Two-electron density-matrix bounds for carbon trioxide (CO₃), (8e, 8o)

The model geometry is planar C2v, with these bond lengths in Å: C–O1 1.16; C–O2, C–O3 1.31; O2–O3 1.47. H is the Coulomb Hamiltonian of 8 electrons in the 8 natural orbitals of a ¹A₁ CASSCF/cc-pVDZ solution, with 11 inner orbitals (6 a₁, 1 a₂, 1 b₁, 3 b₂) kept full. This finite model is defined by its integrals in double precision, and its lower bounds say nothing about the continuum.

Orbitals (C2v labels; main atomic weights):
1 (a₁): σ(C–O); O2/O3 2p 59%, C 2s 27%
2 (a₁): σ(C–O1); O1 2p 57%, C 2p 26%
3 (b₂): σ(C–O2, C–O3); O2/O3 2p 67%, C 2p 28%
4 (b₁): π(C–O1); O1 2p 70%, C 2p 28%
5 (b₁): π*(C–O1); C 2p 57%, O1 2p 28%
6 (a₁): σ*(C–O); C 2s 58%, O2/O3 2p 14%
7 (b₂): σ*(C–O2, C–O3); C 2p 52%, O2/O3 2p 24%, non-valence 10%
8 (a₁): σ*(C–O); C 2p 44%, O2/O3 2p 11%, O1 2p 11%, non-valence 18%

The determinant Φ with occupations |22220000⟩ lies at −262.3349 hartree. E is H's lowest singlet eigenvalue, in millihartree (mEh) from there, and −E will be called the correlation energy. How closely does each positivity condition bound E, and what does it forbid?

Energy bounds are rounded outwards (lower ones down, upper ones up). The gaps and percentages that follow come from the printed numbers, and are rounded down where marked ≥.

⟨H⟩ is linear in the one- and two-electron density matrices (the moments), so its minimum under conditions that every state obeys is a lower bound, here certified in interval arithmetic. The minimizing moments are called the optimum. With annihilators a, occupations n = a†a and their total N, ⟨B†B⟩ ≥ 0 for any linear combination B of monomials aa (D), a†a† (Q) or a†a (G). For aaa (T1) or a†aa (T2), the three-electron terms cancel in ⟨B†B + BB†⟩ ≥ 0. The moments are spin-invariant, and obey the sum rules ⟨X(N − 8)⟩ = ⟨XS_z⟩ = 0 for X = 1 or a†a. So the 8 electrons form 10 singlet and 18 triplet pairs, as do the 8 holes. The 352 distinct moments fill blocks of these sizes.
operators | A₁ | A₂ | B₁ | B₂
D, Q, spin 0 | 16 | 4 | 8 | 8
D, Q, spin 1 | 8 | 4 | 8 | 8
G, spin 0 | 24 | 8 | 16 | 16
G, spin 1 | 24 | 8 | 16 | 16
T1, spin 1/2 | 52 | 32 | 42 | 42
T1, spin 3/2 | 12 | 16 | 14 | 14
T2, spin 1/2 | 160 | 96 | 128 | 128
T2, spin 3/2 | 64 | 48 | 56 | 56

H couples Φ by V = 180 mEh to a function with occupations |22202000⟩ that lies Δ = 1196 above it, so those two alone reach about Δ/2 − √(V² + Δ²/4) = −27. Full CI (492 ¹A₁ functions) gives a state Ψ with the leading weights |22220000⟩ 0.951, |22202000⟩ 0.015, |21211100⟩ 0.0059, |12120110⟩ 0.0054, |22020020⟩ 0.0037, |21211001⟩ 0.0034 and occupations 1.985, 1.981, 1.978, 1.956, 0.044, 0.025, 0.018, 0.013. Ψ proves E ≤ −108.497 and is numerically exact, so a lower bound's gap to that is its own slack. Among cheaper upper bounds, CISD (51 functions) gives −104.3, CISDT (159 functions) gives −104.8 and CISDTQ (333 functions) gives −108.433.

In the ladder, Pauli caps each spin orbital at one electron. An eigenvalue is the least value of a condition's mean square over B with coefficients of norm 1, and the last column has those below −10⁻⁵ of the next two conditions, at each optimum.
conditions | E ≥ | gap | gap over −E | seconds | eigenvalues
D | −5416 | 5307.503 | 4892% | 0.06 | Q −3.0, G −12
D+Pauli | −4014 | 3905.503 | 3600% | 0.05 | Q −1.0, G −6.0
DQ | −397 | 288.503 | 266% | 0.07 | G −0.82, T1 −0.12
DG | −119.95 | 11.453 | 11% | 0.1 | Q −0.022, T1 −0.018
DQG | −117.90 | 9.403 | 8.7% | 0.1 | T1 −0.0051, T2 −0.0082
DQG+T1 | −110.83 | 2.333 | 2.2% | 0.3 | T2 −0.0017
DQG+T2 | −108.717 | 0.220 | 0.20% | 1.6 | –
DQG+T1+T2 | −108.717 | 0.220 | 0.20% | 1.9 | –

D alone lets orbital 1 [σ(C–O)] hold 3.85 electrons, and Pauli closes 26% of the D gap.

The D+Pauli optimum violates Q, for example on orbital 1 [σ(C–O)]. For B = a†₁↑a†₁↓, B†B = (1−n₁↑)(1−n₁↓) = 1 − n₁↑ − n₁↓ + n₁↑n₁↓ has the mean 0.003 in Ψ, but −0.969 in that optimum. In all, Q closes 93% of the D+Pauli gap. Imposing this inequality alone gives E ≥ −3961, or 1.5% of the gain from Q.

The DQ optimum violates G, for example on orbitals 2 [σ(C–O1)], 4 [π(C–O1)], 5 [π*(C–O1)] and 8 [σ*(C–O)]. Take B₁ = a†₅↑a₄↑, B₂ = a†₄↓a₅↓ and B₃ = a†₂↑a₈↑.
rounded mean of | Ψ | DQ
B₁†B₁ = n₄↑(1−n₅↑) = n₄↑ − n₄↑n₅↑ | 0.977 | 0.960
B₂†B₂ = (1−n₄↓)n₅↓ = n₅↓ − n₄↓n₅↓ | 0.021 | 0.040
B₃†B₃ = (1−n₂↑)n₈↑ = n₈↑ − n₂↑n₈↑ | 0.004 | 0.033
B₁†B₂ = a†₄↑a₅↑a†₄↓a₅↓ = a†₄↑a†₄↓a₅↓a₅↑ | −0.125 | −0.232
B₁†B₃ = a†₄↑a₅↑a†₂↑a₈↑ = −a†₂↑a†₄↑a₈↑a₅↑ | −0.023 | −0.185
B₂†B₃ = a†₅↓a₄↓a†₂↑a₈↑ = −a†₂↑a†₅↓a₈↑a₄↓ | 0.005 | 0.000
For B = B₁ + 2B₂ + 2B₃, the last column gives ⟨B†B⟩ = 0.960 + 4×0.040 + 4×0.033 − 4×0.232 − 4×0.185 + 8×0.000 = −0.416, against 0.525 in Ψ. In all, G closes 97% of the DQ gap. Imposing this 3×3 block alone gives E ≥ −381, or 5.7% of the gain from G. All of G on these 4 orbitals gives E ≥ −341, or 20% of that gain.

The DG optimum violates Q, for example on orbitals 3 [σ(C–O2, C–O3)], 4 [π(C–O1)] and 5 [π*(C–O1)]. Take B₁ = a†₅↑a†₅↓, B₂ = a†₄↑a†₄↓ and B₃ = a†₃↑a†₃↓.
rounded mean of | Ψ | DG
B₁†B₁ = (1−n₅↑)(1−n₅↓) = 1 − n₅↑ − n₅↓ + n₅↑n₅↓ | 0.973 | 0.973
B₂†B₂ = (1−n₄↑)(1−n₄↓) = 1 − n₄↑ − n₄↓ + n₄↑n₄↓ | 0.016 | 0.017
B₃†B₃ = (1−n₃↑)(1−n₃↓) = 1 − n₃↑ − n₃↓ + n₃↑n₃↓ | 0.007 | 0.006
B₁†B₂ = a₅↓a₅↑a†₄↑a†₄↓ = a†₄↑a†₄↓a₅↓a₅↑ | −0.125 | −0.133
B₁†B₃ = a₅↓a₅↑a†₃↑a†₃↓ = a†₃↑a†₃↓a₅↓a₅↑ | −0.001 | −0.019
B₂†B₃ = a₄↓a₄↑a†₃↑a†₃↓ = a†₃↑a†₃↓a₄↓a₄↑ | 0.001 | −0.007
For B = B₁ + 5B₂ + 3B₃, the last column gives ⟨B†B⟩ = 0.973 + 25×0.017 + 9×0.006 − 10×0.133 − 6×0.019 − 30×0.007 = −0.202, against 0.210 in Ψ. In all, Q closes 18% of the DG gap. Imposing this 3×3 block alone gives E ≥ −119.90, or 2.4% of the gain from Q. All of Q on these 3 orbitals gives E ≥ −119.89, or 2.9% of that gain.

The DQG optimum violates T1, for example on orbitals 1 [σ(C–O)], 4 [π(C–O1)] and 5 [π*(C–O1)]. For B = a₅↑a₄↑a₁↑ (braces are anticommutators), {B†, B} = n₁↑n₄↑n₅↑ + (1−n₁↑)(1−n₄↑)(1−n₅↑) = 1 − n₁↑ − n₄↑ − n₅↑ + n₁↑n₄↑ + n₁↑n₅↑ + n₄↑n₅↑ has the mean 0.0005 in Ψ, but −0.0018 in that optimum. In all, T1 closes 75% of the DQG gap. Imposing this inequality alone gives E ≥ −117.77, or 1.8% of the gain from T1. All of T1 on these 3 orbitals gives E ≥ −117.65, or 3.5% of that gain.

The DQG optimum violates T2, for example on orbitals 1 [σ(C–O)], 4 [π(C–O1)], 5 [π*(C–O1)] and 6 [σ*(C–O)]. Take B₁ = a†₆↓a₅↑a₁↑ and B₂ = a†₅↓a₅↑a₄↑.
rounded mean of | Ψ | DQG
{B₁†, B₁} = n₁↑n₅↑(1−n₆↓) + (1−n₁↑)(1−n₅↑)n₆↓ = n₆↓ + n₁↑n₅↑ − n₁↑n₆↓ − n₅↑n₆↓ | 0.0210 | 0.0154
{B₂†, B₂} = n₄↑n₅↑(1−n₅↓) + (1−n₄↑)(1−n₅↑)n₅↓ | 0.0012 | 0.0002
{B₁†, B₂} = −[n₅↑ + (1−n₅↑)]a†₁↑a†₅↓a₆↓a₄↑ = −a†₁↑a†₅↓a₆↓a₄↑ | −0.0027 | −0.0056
In the last column the cross term's size exceeds the Cauchy–Schwarz limit √(0.0154×0.0002) = 0.0018. For B = B₁ + 2B₂, ⟨B†B + BB†⟩ = 0.0154 + 4×0.0002 − 4×0.0056 = −0.0062, against 0.0150 in Ψ. In all, T2 closes 98% of the DQG gap. Imposing this 2×2 block alone gives E ≥ −117.79, or 1.2% of the gain from T2. All of T2 on these 4 orbitals gives E ≥ −117.18, or 7.8% of that gain.

The DQG+T1 optimum violates T2, for example on orbitals 1 [σ(C–O)], 2 [σ(C–O1)], 4 [π(C–O1)], 5 [π*(C–O1)] and 6 [σ*(C–O)]. Take B₁ = a†₁↓a₆↑a₅↑, B₂ = a†₆↓a₅↑a₁↑, B₃ = a†₂↓a₄↑a₂↑ and B₄ = a†₅↓a₅↑a₄↑, with {B₁†, B₃} = {B₂†, B₃} = 0.
rounded mean of | Ψ | DQG+T1
{B₁†, B₁} = (1−n₁↓)n₅↑n₆↑ + n₁↓(1−n₅↑)(1−n₆↑) = n₁↓ − n₁↓n₅↑ − n₁↓n₆↑ + n₅↑n₆↑ | 0.962503 | 0.963691
{B₂†, B₂} = n₁↑n₅↑(1−n₆↓) + (1−n₁↑)(1−n₅↑)n₆↓ | 0.021025 | 0.020713
{B₃†, B₃} = n₂↑(1−n₂↓)n₄↑ + (1−n₂↑)n₂↓(1−n₄↑) | 0.004246 | 0.004280
{B₄†, B₄} = n₄↑n₅↑(1−n₅↓) + (1−n₄↑)(1−n₅↑)n₅↓ | 0.001162 | 0.001297
{B₁†, B₂} = [n₅↑ + (1−n₅↑)]a†₆↑a†₆↓a₁↓a₁↑ = a†₆↑a†₆↓a₁↓a₁↑ | −0.031296 | −0.027101
{B₁†, B₄} = [n₅↑ + (1−n₅↑)]a†₅↓a†₆↑a₄↑a₁↓ = a†₅↓a†₆↑a₄↑a₁↓ | 0.015206 | 0.020178
{B₂†, B₄} = −[n₅↑ + (1−n₅↑)]a†₁↑a†₅↓a₆↓a₄↑ = −a†₁↑a†₅↓a₆↓a₄↑ | −0.002743 | −0.003373
{B₃†, B₄} = −[n₄↑ + (1−n₄↑)]a†₂↑a†₅↓a₅↑a₂↓ = −a†₂↑a†₅↓a₅↑a₂↓ | −0.001304 | −0.001489
For B = B₁ − 7B₂ − 17B₃ − 49B₄, the last column gives ⟨B†B + BB†⟩ = 0.963691 + 49×0.020713 + 289×0.004280 + 2401×0.001297 + 14×0.027101 − 98×0.020178 − 686×0.003373 − 1666×0.001489 = −0.062937, against 0.903578 in Ψ. In all, T2 closes 91% of the DQG+T1 gap. Imposing this 4×4 block alone gains next to nothing. All of T2 on these 5 orbitals gives E ≥ −110.81, or 0.9% of the gain from T2.

The optima's moments, here and above, are uncertified. In this selection, n with no arrow counts both spins, and S is an orbital's spin.
rounded mean of | Ψ | DQG+T1+T2 | DQG+T1 | DQG | DQ
n₁ | 1.985 | 1.984 | 1.984 | 1.981 | 1.933
n₂ | 1.981 | 1.981 | 1.980 | 1.980 | 1.920
n₃ | 1.978 | 1.978 | 1.977 | 1.976 | 1.932
n₄ | 1.956 | 1.956 | 1.955 | 1.952 | 1.919
n₅ | 0.044 | 0.044 | 0.046 | 0.049 | 0.081
n₆ | 0.025 | 0.025 | 0.027 | 0.027 | 0.078
n₇ | 0.018 | 0.018 | 0.019 | 0.021 | 0.068
n₈ | 0.013 | 0.013 | 0.013 | 0.015 | 0.069
a†₅↑a†₅↓a₄↓a₄↑ | −0.125 | −0.124 | −0.126 | −0.128 | −0.232
a†₇↑a†₇↓a₃↓a₃↑ | −0.062 | −0.062 | −0.064 | −0.069 | −0.206
a†₆↑a†₆↓a₂↓a₂↑ | −0.037 | −0.037 | −0.038 | −0.039 | −0.081
S₄·S₅ | −0.007 | −0.006 | −0.007 | −0.006 | −0.001
S₁·S₃ | −0.005 | −0.005 | −0.005 | −0.004 | 0.000

So −108.717 ≤ E ≤ −108.497. CISD provably holds at least 104.3/117.90 ≥ 88.4% of the correlation energy by DQG, and 104.3/108.717 ≥ 95.9% by DQG+T1+T2.